Landau levels with both Rashba and Dresselhaus coupling

An electron in the continuum plane has H = ½π² + 0.4(σ_xπ_y − σ_yπ_x) + 0.3(σ_xπ_x − σ_yπ_y) + 0.25σ_z, with π = p + 0.25(−y, x) for a field B = 0.5, Pauli matrices σ and ħ = m = e = 1. With n the Landau index, the parity (−1)ⁿσ_z is conserved. Enclose E, the third Landau level of parity −1.

Bounds, including intermediate ones, are rounded outwards (lower ones down, upper ones up). Relative gaps come from the printed numbers.

The state (n, σ_z) has energy ½(n + ½) + 0.25σ_z. The Rashba term joins (n, ↑) to (n + 1, ↓), with the squared element 2·0.5·0.4²(n + 1) = 0.16(n + 1). The Dresselhaus term joins (n, ↓) to (n + 1, ↑), with 0.09(n + 1). The sector is a chain with energies aᵢ and bonds bᵢ from i to i + 1:
i | n, spin | aᵢ | bᵢ²
0 | 0, ↓ | 0 | 0.09
1 | 1, ↑ | 1 | 0.32
2 | 2, ↓ | 1 | 0.27
3 | 3, ↑ | 2 | 0.64
4 | 4, ↓ | 2 | 0.45
5 | 5, ↑ | 3 | 0.96
6 | 6, ↓ | 3 | 0.63
7 | 7, ↑ | 4 | 1.28
8 | 8, ↓ | 4 | 0.81
9 | 9, ↑ | 5 | 1.6
10 | 10, ↓ | 5 | 0.99
11 | 11, ↑ | 6 | 1.92

Cutting the chain gives upper bounds. For lower bounds, Cauchy–Schwarz trades each bond b of the tail for shifts −w and −b²/w of its two sites. If the tail then stays above ε, there are at most as many levels below ε as negative pivots dᵢ = aᵢ − ε − bᵢ²/dᵢ₊₁.

Keep 5 sites, with w alternating between 0.33 and 0.59 from b₄ on. Site 5 becomes 3 − 0.59 − 0.45/0.33 ≥ 1.04, and site 6 becomes 3 − 0.33 − 0.96/0.59 ≥ 1.04. Every two sites these rise by 0.45 and 0.46. At ε = 1.03:
  d₄ = 0.97 − 0.33 ≈ 0.640
  d₃ = 0.97 − 0.64/0.640 ≈ −0.0300
  d₂ = −0.03 + 0.27/0.0300 ≈ 8.97
  d₁ = −0.03 − 0.32/8.97 ≈ −0.0657
  d₀ = −1.03 + 0.09/0.0657 ≈ 0.34
With two negative pivots, E ≥ 1.03. The plain cut at ε = 1.17 has
  d₄ = 0.83
  d₃ = 0.83 − 0.64/0.830 ≈ 0.058916
  d₂ = −0.17 − 0.27/0.058916 ≈ −4.753
  d₁ = −0.17 + 0.32/4.753 ≈ −0.1027
  d₀ = −1.17 + 0.09/0.1027 ≈ −0.29
With three negative pivots, E ≤ 1.17.

Keep 10 sites, with w alternating between 0.43 and 0.22 from b₉ on. Site 10 becomes 5 − 0.22 − 1.6/0.43 ≥ 1.059069, and site 11 becomes 6 − 0.43 − 0.99/0.22 ≥ 1.070000. Every two sites these rise by 0.26 and 0.18. At ε = 1.038981:
  d₉ = 3.961019 − 0.43 ≈ 3.531019
  d₈ = 2.961019 − 0.81/3.531019 ≈ 2.7316235
  d₇ = 2.961019 − 1.28/2.7316235 ≈ 2.4924332
  d₆ = 1.961019 − 0.63/2.4924332 ≈ 1.70825395
  d₅ = 1.961019 − 0.96/1.70825395 ≈ 1.399041666
  d₄ = 0.961019 − 0.45/1.399041666 ≈ 0.639370252
  d₃ = 0.961019 − 0.64/0.639370252 ≈ −0.03996595
  d₂ = −0.038981 + 0.27/0.03996595 ≈ 6.71677
  d₁ = −0.038981 − 0.32/6.71677 ≈ −0.08662295
  d₀ = −1.038981 + 0.09/0.08662295 ≈ 0.0000046
With two negative pivots, E ≥ 1.038981. The plain cut at ε = 1.038994 has
  d₉ = 3.961006
  d₈ = 2.961006 − 0.81/3.961006 ≈ 2.756512495
  d₇ = 2.961006 − 1.28/2.756512495 ≈ 2.4966511305
  d₆ = 1.961006 − 0.63/2.4966511305 ≈ 1.70866798116
  d₅ = 1.961006 − 0.96/1.70866798116 ≈ 1.3991648403
  d₄ = 0.961006 − 0.45/1.3991648403 ≈ 0.6393855683
  d₃ = 0.961006 − 0.64/0.6393855683 ≈ −0.039954972
  d₂ = −0.038994 + 0.27/0.039954972 ≈ 6.718613
  d₁ = −0.038994 − 0.32/6.718613 ≈ −0.08662288
  d₀ = −1.038994 + 0.09/0.08662288 ≈ −0.0000075
With three negative pivots, E ≤ 1.038994.

In exact arithmetic, with gaps relative to the cyclotron energy 0.5:
sites | first w | lower | upper | relative gap | seconds
3 | 0.52 | 0.67 | 1.60 | 1.9 | 0.03
4 | 1.1 | 0.94 | 1.43 | 0.98 | 0.03
5 | 0.33 | 1.03 | 1.17 | 0.28 | 0.04
6 | 0.57 | 1.038 | 1.077 | 0.078 | 0.04
8 | 0.49 | 1.0389 | 1.0402 | 0.0026 | 0.04
10 | 0.43 | 1.038981 | 1.038994 | 2.6e-5 | 0.04
12 | 0.41 | 1.038981168 | 1.038981238 | 1.4e-7 | 0.04
15 | 0.21 | 1.03898116986 | 1.03898116988 | 4.0e-11 | 0.04

The eigenstate's weights on sites 0 to 9 are about 0.0175, 0.2102, 0.0015, 0.2520, 0.3946, 0.0907, 0.0299, 0.0030, 5.2e-4 and 3.4e-5 (uncertified). They give ⟨σ_z⟩ ≈ 0.112.

The first three levels of each parity:
parity | level | lower | upper
+1 | 1 | 0.01202 | 0.01203
+1 | 2 | 0.61003 | 0.61004
+1 | 3 | 0.94298 | 0.94299
−1 | 1 | −0.11495 | −0.11494
−1 | 2 | 0.38780 | 0.38781
−1 | 3 | 1.03898 | 1.03899
The ground level has parity −1, and the first gap lies between 0.12696 and 0.12698, against 0.5 without spin–orbit coupling.